What an optimal T2′ certificate looks like

Example 1: BF²⁺ at 1.05 Å (singlet), in cc-pVDZ

BF²⁺, with its nuclei 1.05 Å apart along z. We keep 8 electrons in 26 localized RHF/cc-pVDZ orbitals, and freeze 4 core electrons. Filled in Hartree–Fock: 1 = σ(B–F), 2 = πx(B–F), 3 = πy(B–F), 4 = sp(F). Empty: 5 = sp(B), 6 = σ*(B–F), 7 = πx*(B–F), 8 = πy*(B–F). Outer (empty, and beyond the valence shells): 9–17 = s, px, py, pz, dxy, dyz, dz², dxz, dx²−y² on B; 18–26 = s, px, py, pz, dxy, dyz, dz², dxz, dx²−y² on F.

H is the Hamiltonian in these orbitals, defined by its integrals rounded to doubles, and E₀ is its lowest singlet energy, in this finite basis and not the continuum. Energies are in millihartree, measured from the Hartree–Fock energy, rounded to −122.83968 hartree. Hartree–Fock means the solution that our iterations reach, which need not be the lowest. Bounds are proved, rounding errors included, and other numbers are only computed. The bounds are rounded outwards, and the windows between them come from the printed numbers. A solve can stop short of its optimum, usually by under 0.1 millihartree, so two solves of the same program can differ slightly.

A lower bound L comes from a semidefinite program that writes H − L as a sum of squares, plus terms that vanish at this electron number and spin. The P, Q and G conditions supply the squares O†O in which O is a sum of terms a_p a_q (P), of terms a†_p a†_q (Q), or of terms a†_p a_q and a constant (G). The T2′ condition supplies (C + u)†(C + u) + (C + v)(C + v)†, whose three-body parts cancel. Here C is a sum of cubic terms a†_p a_q a_r, and u and v are sums of single annihilators. We use the doublet part of T2′, in which C has spin ½ and is a sum of terms E_pq a_r, where E_pq = a†_p↑ a_q↑ + a†_p↓ a_q↓. The dual program minimizes the energy over one- and two-electron density matrices that give the vanishing terms a zero mean and no allowed square a negative one. No real state need have these relaxed density matrices. A square's mean is a quadratic form in its coefficients, so each condition says that this form's matrix has no negative eigenvalue. To write it, we normal-order the terms with respect to Hartree–Fock, and count distinct products of spin-orbital operators as orthonormal.

An upper bound comes from a trial state, for which we try two or more choices of orbitals and starting point, suggested by a rough solve with T2′, and keep the most promising. Apart from the bound, we compute the state's second-order perturbation correction, from a random sample of its terms if there are too many to sum. After the rough solve, each solve starts near the trial state's density matrices or from an earlier solution, so a relaxed value that hardly affects the lower bound can stay too close to the trial state's.

A selected-CI trial state of about 2 million determinants in natural orbitals gives E₀ ≤ −228.6, and second-order perturbation theory would lower its energy by less than 0.01. P, Q and G give E₀ ≥ −261.8, so the window between the bounds is 33.2 wide. Adding T2′ gives E₀ ≥ −229.3, a window of 0.7.

Where the energy is. The pair energy of two occupied orbitals is the mean of the terms of H that move an electron from each into the empty orbitals.
pair (a selection) | in the trial state | relaxed, with P, Q and G | relaxed, with T2′ too
1,1: σ(B–F), σ(B–F) | −12.2 | −18.5 | −12.3
1,3: σ(B–F), πy(B–F) | −22.2 | −26.0 | −22.3
1,4: σ(B–F), sp(F) | −9.5 | −10.3 | −9.5
2,2: πx(B–F), πx(B–F) | −22.5 | −25.9 | −22.6
2,3: πx(B–F), πy(B–F) | −40.4 | −43.1 | −40.4
2,4: πx(B–F), sp(F) | −27.4 | −29.3 | −27.5
4,4: sp(F), sp(F) | −18.8 | −24.9 | −18.9

Where the slack is. The certificate isn't unique, since a conserved quantity such as N̂ times an annihilator can be moved between C and u and v. We move all of those out of C, which makes its coefficients traceless. A block's weight is the sum of its squared coefficients, its rank counts its orthogonal squares that weigh over 1 millihartree, and its slack is the mean of its squares in the trial state. The slacks add up to the window, apart from rounding. A spin multiplet of squares counts once in the rank, and in full in the weight. With T2′, the ranks can depend on how many squares our solver starts with, and need not be what the optimum requires. With P, Q and G alone:
block | rank | weight | slack
singlet P | 253 | 80000 | 8.67
triplet P | 214 | 160000 | 7.05
singlet Q | 7 | 600 | 0.74
triplet Q | 0 | under 1 | 0.00
singlet G | 98 | 55000 | 11.38
triplet G | 74 | 32000 | 5.27
With T2′:
block | rank | weight | slack
singlet P | 129 | 24000 | 0.01
triplet P | 122 | 43000 | 0.01
singlet Q | 1 | 56 | 0.00
triplet Q | 0 | under 1 | 0.00
singlet G | 26 | 2400 | 0.08
triplet G | 33 | 2600 | 0.00
T2′ | 36 | 79000 | 0.54

Dressed annihilators. The Hartree–Fock state is annihilated by a_s if s is empty and by a†_s if s is filled. So call a_s the leading term of s, in u if s is empty and in v if it is filled. Let Z be the Gram matrix of the T2′ squares' coefficients, shared equally between the two spins, and let W be its block on the leading terms. Column s of Z W⁻¹ defines a square τ_s with the coefficient 1 on the leading term of s and 0 on the other leading terms. Here W is nearly singular, so in forming the τ_s we don't count the leading term of 5. With no repulsion, W could be f − μ on the empty orbitals and μ − f on the filled ones, for the Fock matrix f and a Fermi level μ. The table compares them, for the valence orbitals and one outer orbital of each type. It then gives, in thousandths, the trial state's mean of the leading term's square alone (n_s or 1 − n_s, for one spin), its mean of τ_s, and the mean of τ_s at the relaxed density matrices of P, Q and G, where a negative value is a violation. We start the solver with each W_ss near |f_ss − μ|. We stop it once the bound has settled, so a W_ss that hardly affects the bound can still be well off its optimal value.
orbital (a selection) | f_ss | W_ss | leading term alone | τ_s | τ_s, relaxed
1 σ(B–F) | −2465 | 1163 | 7.8 | 0.04 | −2.2
2 πx(B–F) | −1517 | 305 | 20.2 | 0.09 | −2.0
3 πy(B–F) | −1517 | 305 | 20.2 | 0.09 | −2.0
4 sp(F) | −1696 | 429 | 10.6 | 0.08 | −1.5
5 sp(B) | −817 | 33 | 1.5 | – | –
6 σ*(B–F) | 20 | 657 | 5.2 | 0.02 | −0.7
7 πx*(B–F) | −530 | 186 | 12.9 | 0.05 | −0.8
8 πy*(B–F) | −530 | 186 | 12.9 | 0.05 | −0.8
9 outer s(B) | 179 | 877 | 0.9 | 0.01 | −0.1
10 outer px(B) | −159 | 594 | 0.9 | 0.01 | 0.0
13 outer dxy(B) | 158 | 911 | 0.4 | 0.00 | 0.0
18 outer s(F) | 1992 | 2525 | 1.8 | 0.00 | −0.1
19 outer px(F) | 913 | 1498 | 3.2 | 0.01 | −0.2
22 outer dxy(F) | 3173 | 3623 | 1.5 | 0.00 | −0.6

Off the diagonal:
orbitals (a selection) | f_st | W_st
1,4 (occupied) | −252 | 231
18,24 (empty) | 673 | 648
21,24 (empty) | −627 | −591
12,24 (empty) | 561 | 526
9,24 (empty) | 544 | 518

Double excitations. If the state has the amplitude t on the excitation i↑ j↓ → a↑ b↓, then to first order τ_a needs the term −t E_bj a_i and τ_i the term t E_jb a_a, in order to vanish on it. First-order perturbation theory with the diagonal of f gives t = −(ai|bj)/Δ, where Δ = f_aa + f_bb − f_ii − f_jj. The trial state's counterpart is ⟨a†_a↑ a†_b↓ a_j↓ a_i↑⟩.
i,j → a,b (a selection) | (ai|bj) | Δ | first-order t | trial state | coefficient in τ_a | in τ_i
1,1 → 6,6: σ(B–F), σ(B–F) → σ*(B–F), σ*(B–F) | 115 | 4970 | −0.023 | −0.024 | 0.023 | −0.021
1,2 → 6,7: σ(B–F), πx(B–F) → σ*(B–F), πx*(B–F) | 85 | 3472 | −0.024 | −0.024 | 0.025 | −0.019
1,2 → 6,19: σ(B–F), πx(B–F) → σ*(B–F), outer px(F) | 77 | 4915 | −0.016 | −0.015 | 0.015 | −0.013
2,2 → 7,10: πx(B–F), πx(B–F) → πx*(B–F), outer px(B) | −30 | 2345 | 0.013 | 0.014 | −0.018 | 0.014
2,3 → 7,8: πx(B–F), πy(B–F) → πx*(B–F), πy*(B–F) | 86 | 1974 | −0.044 | −0.044 | 0.052 | −0.042
2,3 → 7,20: πx(B–F), πy(B–F) → πx*(B–F), outer py(F) | 59 | 3417 | −0.017 | −0.014 | 0.013 | −0.010
2,3 → 19,20: πx(B–F), πy(B–F) → outer px(F), outer py(F) | 86 | 4860 | −0.018 | −0.016 | 0.019 | −0.017
3,3 → 8,8: πy(B–F), πy(B–F) → πy*(B–F), πy*(B–F) | 107 | 1974 | −0.054 | −0.059 | 0.070 | −0.055
3,3 → 8,14: πy(B–F), πy(B–F) → πy*(B–F), outer dyz(B) | 42 | 2935 | −0.014 | −0.015 | 0.011 | −0.014
3,3 → 8,20: πy(B–F), πy(B–F) → πy*(B–F), outer py(F) | 71 | 3417 | −0.021 | −0.020 | 0.017 | −0.015
3,3 → 20,20: πy(B–F), πy(B–F) → outer py(F), outer py(F) | 112 | 4860 | −0.023 | −0.023 | 0.026 | −0.021
3,4 → 8,21: πy(B–F), sp(F) → πy*(B–F), outer pz(F) | 52 | 3688 | −0.014 | −0.015 | 0.014 | −0.013
4,4 → 18,21: sp(F), sp(F) → outer s(F), outer pz(F) | 81 | 6389 | −0.013 | −0.015 | 0.016 | −0.011
4,4 → 24,24: sp(F), sp(F) → outer dz²(F), outer dz²(F) | 154 | 10154 | −0.015 | −0.018 | 0.018 | −0.018
4,4 → 25,25: sp(F), sp(F) → outer dxz(F), outer dxz(F) | 123 | 9996 | −0.012 | −0.014 | 0.014 | −0.014

Other terms. These are the largest coefficients of E_pq a_r in some of the τ_s. Before each we give the integral (sr|pq), to which its product with a†_s contributes.

τ_4, led by sp(F):
p,q,r | (sr|pq) | coefficient
21,21,4: outer pz(F), outer pz(F), sp(F) | 687 | −0.12
18,21,4: outer s(F), outer pz(F), sp(F) | 144 | −0.11
4,4,4: sp(F), sp(F), sp(F) | 1049 | −0.09
5,4,5: sp(B), sp(F), sp(B) | 4 | 0.08
8,23,4: πy*(B–F), outer dyz(F), sp(F) | −91 | 0.07
7,25,4: πx*(B–F), outer dxz(F), sp(F) | −91 | 0.07
18,20,3: outer s(F), outer py(F), πy(B–F) | 55 | −0.06
18,19,2: outer s(F), outer px(F), πx(B–F) | 55 | −0.06

τ_6, led by σ*(B–F):
p,q,r | (sr|pq) | coefficient
1,1,1: σ(B–F), σ(B–F), σ(B–F) | −181 | −0.04
5,5,1: sp(B), sp(B), σ(B–F) | 27 | 0.03
7,2,6: πx*(B–F), πx(B–F), σ*(B–F) | −46 | 0.03
8,3,6: πy*(B–F), πy(B–F), σ*(B–F) | −46 | 0.03
6,1,15: σ*(B–F), σ(B–F), outer dz²(B) | −42 | −0.03
21,21,4: outer pz(F), outer pz(F), sp(F) | 27 | 0.03
6,1,12: σ*(B–F), σ(B–F), outer pz(B) | 24 | 0.03
4,4,4: sp(F), sp(F), sp(F) | 18 | 0.03

How the squares rebuild H. The term a†_s↑ a†_p↓ a_q↓ a_r↑ has the coefficient (sr|pq) in H. The T2′ squares supply it through products of a cubic term with a single operator from u or v, which can carry any of the four indices, and through products of two cubic terms. Up to rounding, the parts in each row add up to the integral.
integral (a selection) | value | single s | single r | single p | single q | two cubic terms | P | Q and G
(1,2|1,2) | 132 | 49 | 9 | 49 | 9 | 7 | 0 | 9
(1,2|18,19) | 71 | 31 | 15 | 4 | 9 | 12 | 1 | −1
(1,2|26,2) | 99 | 5 | 4 | 73 | 5 | 2 | 0 | 11
(2,4|2,4) | 70 | 3 | 28 | 3 | 28 | 0 | 0 | 7
(2,4|25,4) | 79 | 1 | 7 | 62 | 7 | 0 | 0 | 3
(2,22|18,20) | 66 | 4 | 50 | 1 | −7 | 5 | 0 | 13
(4,23|4,23) | 123 | 6 | 50 | 6 | 50 | 1 | 5 | 6
(4,24|4,24) | 154 | 7 | 63 | 7 | 63 | 1 | 5 | 8
(5,7|5,7) | 67 | −1 | 2 | −1 | 2 | 3 | 61 | 0
(18,20|18,20) | 69 | 1 | 14 | 1 | 14 | 12 | 24 | 4

Example 2: fluorosilane with its Si–H3, Si–H4 and Si–H5 bonds stretched to 2.25 Å, in cc-pVDZ

The definitions and methods carry over from above, with every symbol now referring to this example.

Fluorosilane (FH₃Si, SMILES F[SiH3]), with its Si–H3, Si–H4 and Si–H5 bonds stretched from 1.45 to 2.25 Å. Its nuclei are fixed at these points, in Å:
F 0 1.118 0
Si 0 −0.488 0
H3 1.086 −1.075 1.881
H4 1.086 −1.075 −1.881
H5 −2.172 −1.075 0
We keep 14 electrons in 41 localized RHF/cc-pVDZ orbitals, and freeze 12 core electrons. Filled in Hartree–Fock: 1 = sp(F), 2 = px(F), 3 = pz(F), 4 = σ(F–Si), 5 = σ(Si–H3), 6 = σ(Si–H4), 7 = σ(Si–H5). Empty: 8 = σ*(F–Si), 9 = σ*(Si–H3), 10 = σ*(Si–H4), 11 = σ*(Si–H5). Outer (empty, and beyond the valence shells): 12–20 = s, px, py, pz, dxy, dyz, dz², dxz, dx²−y² on F; 21–29 = s, px, py, pz, dxy, dyz, dz², dxz, dx²−y² on Si; 30–33 = s, px, py, pz on H3; 34–37 = s, px, py, pz on H4; 38–41 = s, px, py, pz on H5.

Energies are in millihartree, measured from the Hartree–Fock energy, rounded to −389.89389 hartree.

A selected-CI trial state of about 1.9 million determinants in localized orbitals gives E₀ ≤ −366.1, and second-order perturbation theory would lower its energy by 5.8. P, Q and G give E₀ ≥ −455.3, so the window between the bounds is 89.2 wide. Adding T2′ gives E₀ ≥ −376.6, a window of 10.5.

Where the energy is.
pair (a selection) | in the trial state | relaxed, with P, Q and G | relaxed, with T2′ too
1,1: sp(F), sp(F) | −15.6 | −25.0 | −16.1
1,3: sp(F), pz(F) | −22.2 | −26.8 | −23.0
1,4: sp(F), σ(F–Si) | −9.4 | −9.7 | −9.9
2,3: px(F), pz(F) | −30.7 | −34.5 | −31.6
2,4: px(F), σ(F–Si) | −24.3 | −29.3 | −25.2
3,3: pz(F), pz(F) | −17.9 | −22.9 | −18.3
4,4: σ(F–Si), σ(F–Si) | −17.2 | −26.4 | −17.7
4,7: σ(F–Si), σ(Si–H5) | −1.3 | −2.6 | −1.5
6,7: σ(Si–H4), σ(Si–H5) | −6.8 | −10.0 | −7.6
7,7: σ(Si–H5), σ(Si–H5) | −35.3 | −40.5 | −35.8

Where the slack is. With P, Q and G alone:
block | rank | weight | slack
singlet P | 573 | 56000 | 15.91
triplet P | 478 | 130000 | 11.67
singlet Q | 17 | 2200 | 5.13
triplet Q | 4 | 240 | 0.42
singlet G | 241 | 68000 | 40.93
triplet G | 146 | 32000 | 15.03
With T2′:
block | rank | weight | slack
singlet P | 172 | 20000 | 0.23
triplet P | 149 | 23000 | 0.03
singlet Q | 5 | 190 | 0.06
triplet Q | 0 | under 1 | 0.00
singlet G | 35 | 5100 | 1.04
triplet G | 22 | 540 | 0.00
T2′ | 45 | 100000 | 9.06

Dressed annihilators.
orbital (a selection) | f_ss | W_ss | leading term alone | τ_s | τ_s, relaxed
1 sp(F) | −1117 | 603 | 9.3 | 0.55 | −5.6
2 px(F) | −682 | 214 | 15.2 | 1.14 | −5.4
3 pz(F) | −682 | 214 | 15.2 | 1.12 | −5.4
4 σ(F–Si) | −1242 | 728 | 12.7 | 0.61 | −7.9
5 σ(Si–H3) | −461 | 124 | 68.0 | 2.92 | −26.0
6 σ(Si–H4) | −461 | 124 | 68.0 | 2.89 | −25.9
7 σ(Si–H5) | −461 | 124 | 68.0 | 2.90 | −26.0
8 σ*(F–Si) | 249 | 227 | 10.4 | 0.64 | −5.0
9 σ*(Si–H3) | 104 | 124 | 63.4 | 1.96 | −19.2
10 σ*(Si–H4) | 104 | 124 | 63.4 | 1.97 | −19.2
11 σ*(Si–H5) | 104 | 124 | 63.5 | 1.92 | −19.2
12 outer s(F) | 2428 | 2211 | 2.8 | 0.09 | −0.5
13 outer px(F) | 1553 | 1394 | 6.5 | 0.14 | −0.6
16 outer dxy(F) | 3966 | 3726 | 1.5 | 0.05 | −0.7
21 outer s(Si) | 526 | 512 | 1.6 | 0.14 | −0.4
22 outer px(Si) | 489 | 488 | 1.3 | 0.13 | −0.3
25 outer dxy(Si) | 630 | 573 | 3.4 | 0.23 | −2.3
30 outer s(H3) | 659 | 569 | 1.2 | 0.09 | 0.1
31 outer px(H3) | 1545 | 1274 | 0.4 | 0.02 | 0.0

Off the diagonal:
orbitals (a selection) | f_st | W_st
1,4 (occupied) | −429 | 374
4,7 (occupied) | −68 | 57
5,6 (occupied) | −63 | 46
2,7 (occupied) | 39 | −29
17,26 (empty) | 290 | 266
20,23 (empty) | −279 | −260
14,20 (empty) | 278 | 254
12,14 (empty) | −276 | −264

Double excitations.
i,j → a,b (a selection) | (ai|bj) | Δ | first-order t | trial state | coefficient in τ_a | in τ_i
1,1 → 14,14: sp(F), sp(F) → outer py(F), outer py(F) | 101 | 5490 | −0.018 | −0.024 | 0.025 | −0.017
2,1 → 13,14: px(F), sp(F) → outer px(F), outer py(F) | 83 | 4980 | −0.017 | −0.019 | 0.020 | −0.014
2,2 → 13,13: px(F), px(F) → outer px(F), outer px(F) | 165 | 4470 | −0.037 | −0.039 | 0.041 | −0.024
2,3 → 13,15: px(F), pz(F) → outer px(F), outer pz(F) | 128 | 4470 | −0.029 | −0.027 | 0.029 | −0.019
2,7 → 11,11: px(F), σ(Si–H5) → σ*(Si–H5), σ*(Si–H5) | 6 | 1351 | −0.004 | −0.021 | 0.023 | −0.031
3,3 → 18,18: pz(F), pz(F) → outer dz²(F), outer dz²(F) | 162 | 9302 | −0.017 | −0.018 | 0.019 | −0.012
3,6 → 10,10: pz(F), σ(Si–H4) → σ*(Si–H4), σ*(Si–H4) | 5 | 1351 | −0.004 | −0.018 | 0.020 | −0.026
4,2 → 8,13: σ(F–Si), px(F) → σ*(F–Si), outer px(F) | −84 | 3726 | 0.023 | 0.021 | −0.019 | 0.021
4,4 → 8,8: σ(F–Si), σ(F–Si) → σ*(F–Si), σ*(F–Si) | 94 | 2982 | −0.032 | −0.034 | 0.030 | −0.039
4,4 → 8,14: σ(F–Si), σ(F–Si) → σ*(F–Si), outer py(F) | 68 | 4361 | −0.016 | −0.017 | 0.014 | −0.015
5,5 → 9,9: σ(Si–H3), σ(Si–H3) → σ*(Si–H3), σ*(Si–H3) | 121 | 1130 | −0.107 | −0.188 | 0.178 | −0.226
5,5 → 9,11: σ(Si–H3), σ(Si–H3) → σ*(Si–H3), σ*(Si–H5) | 14 | 1130 | −0.012 | −0.034 | 0.038 | −0.075
5,5 → 9,28: σ(Si–H3), σ(Si–H3) → σ*(Si–H3), outer dxz(Si) | 21 | 1627 | −0.013 | −0.017 | 0.029 | −0.003
5,6 → 10,10: σ(Si–H3), σ(Si–H4) → σ*(Si–H4), σ*(Si–H4) | −8 | 1130 | 0.007 | 0.028 | −0.037 | 0.048
6,6 → 9,9: σ(Si–H4), σ(Si–H4) → σ*(Si–H3), σ*(Si–H3) | 17 | 1130 | −0.015 | −0.018 | 0.025 | −0.028
6,6 → 9,10: σ(Si–H4), σ(Si–H4) → σ*(Si–H3), σ*(Si–H4) | 14 | 1130 | −0.012 | −0.034 | 0.027 | −0.072
6,6 → 34,34: σ(Si–H4), σ(Si–H4) → outer s(H4), outer s(H4) | 48 | 2240 | −0.021 | −0.016 | 0.023 | −0.006
6,7 → 10,10: σ(Si–H4), σ(Si–H5) → σ*(Si–H4), σ*(Si–H4) | −8 | 1130 | 0.007 | 0.028 | −0.037 | 0.016
7,6 → 10,11: σ(Si–H5), σ(Si–H4) → σ*(Si–H4), σ*(Si–H5) | −4 | 1130 | 0.004 | 0.020 | −0.016 | 0.032
7,7 → 38,38: σ(Si–H5), σ(Si–H5) → outer s(H5), outer s(H5) | 48 | 2240 | −0.021 | −0.016 | 0.023 | −0.006

Other terms.

τ_3, led by pz(F):
p,q,r | (sr|pq) | coefficient
18,18,3: outer dz²(F), outer dz²(F), pz(F) | 883 | −0.23
19,19,3: outer dxz(F), outer dxz(F), pz(F) | 860 | −0.21
15,15,3: outer pz(F), outer pz(F), pz(F) | 720 | −0.21
17,17,3: outer dyz(F), outer dyz(F), pz(F) | 860 | −0.20
1,1,3: sp(F), sp(F), pz(F) | 808 | −0.19
3,3,3: pz(F), pz(F), pz(F) | 851 | −0.18
12,12,3: outer s(F), outer s(F), pz(F) | 675 | −0.17
13,13,3: outer px(F), outer px(F), pz(F) | 661 | −0.15

τ_4, led by σ(F–Si):
p,q,r | (sr|pq) | coefficient
4,4,4: σ(F–Si), σ(F–Si), σ(F–Si) | 959 | −0.12
20,20,4: outer dx²−y²(F), outer dx²−y²(F), σ(F–Si) | 835 | −0.11
16,16,4: outer dxy(F), outer dxy(F), σ(F–Si) | 833 | −0.10
17,17,4: outer dyz(F), outer dyz(F), σ(F–Si) | 833 | −0.10
18,18,4: outer dz²(F), outer dz²(F), σ(F–Si) | 808 | −0.09
1,1,1: sp(F), sp(F), sp(F) | 16 | 0.08
19,19,4: outer dxz(F), outer dxz(F), σ(F–Si) | 795 | −0.08
16,16,8: outer dxy(F), outer dxy(F), σ*(F–Si) | 170 | −0.08

How the squares rebuild H.
integral (a selection) | value | single s | single r | single p | single q | two cubic terms | P | Q and G
(1,2|20,2) | 96 | 2 | 3 | 73 | 3 | 3 | 0 | 11
(1,3|1,3) | 111 | 30 | 6 | 30 | 6 | −3 | 0 | 42
(1,3|18,3) | 110 | 3 | 4 | 84 | 4 | 3 | 0 | 13
(2,4|12,13) | 72 | 10 | 24 | 19 | 2 | 15 | 0 | 2
(2,13|2,13) | 165 | 6 | 57 | 6 | 57 | 6 | 3 | 30
(2,20|12,13) | 83 | 7 | 67 | 2 | −7 | 3 | 0 | 11
(3,18|3,18) | 162 | 3 | 70 | 3 | 70 | −2 | 6 | 13
(3,19|12,13) | 82 | 6 | 70 | 2 | −11 | 4 | 0 | 11
(11,38|11,38) | 72 | 2 | 28 | 2 | 28 | 5 | 8 | 0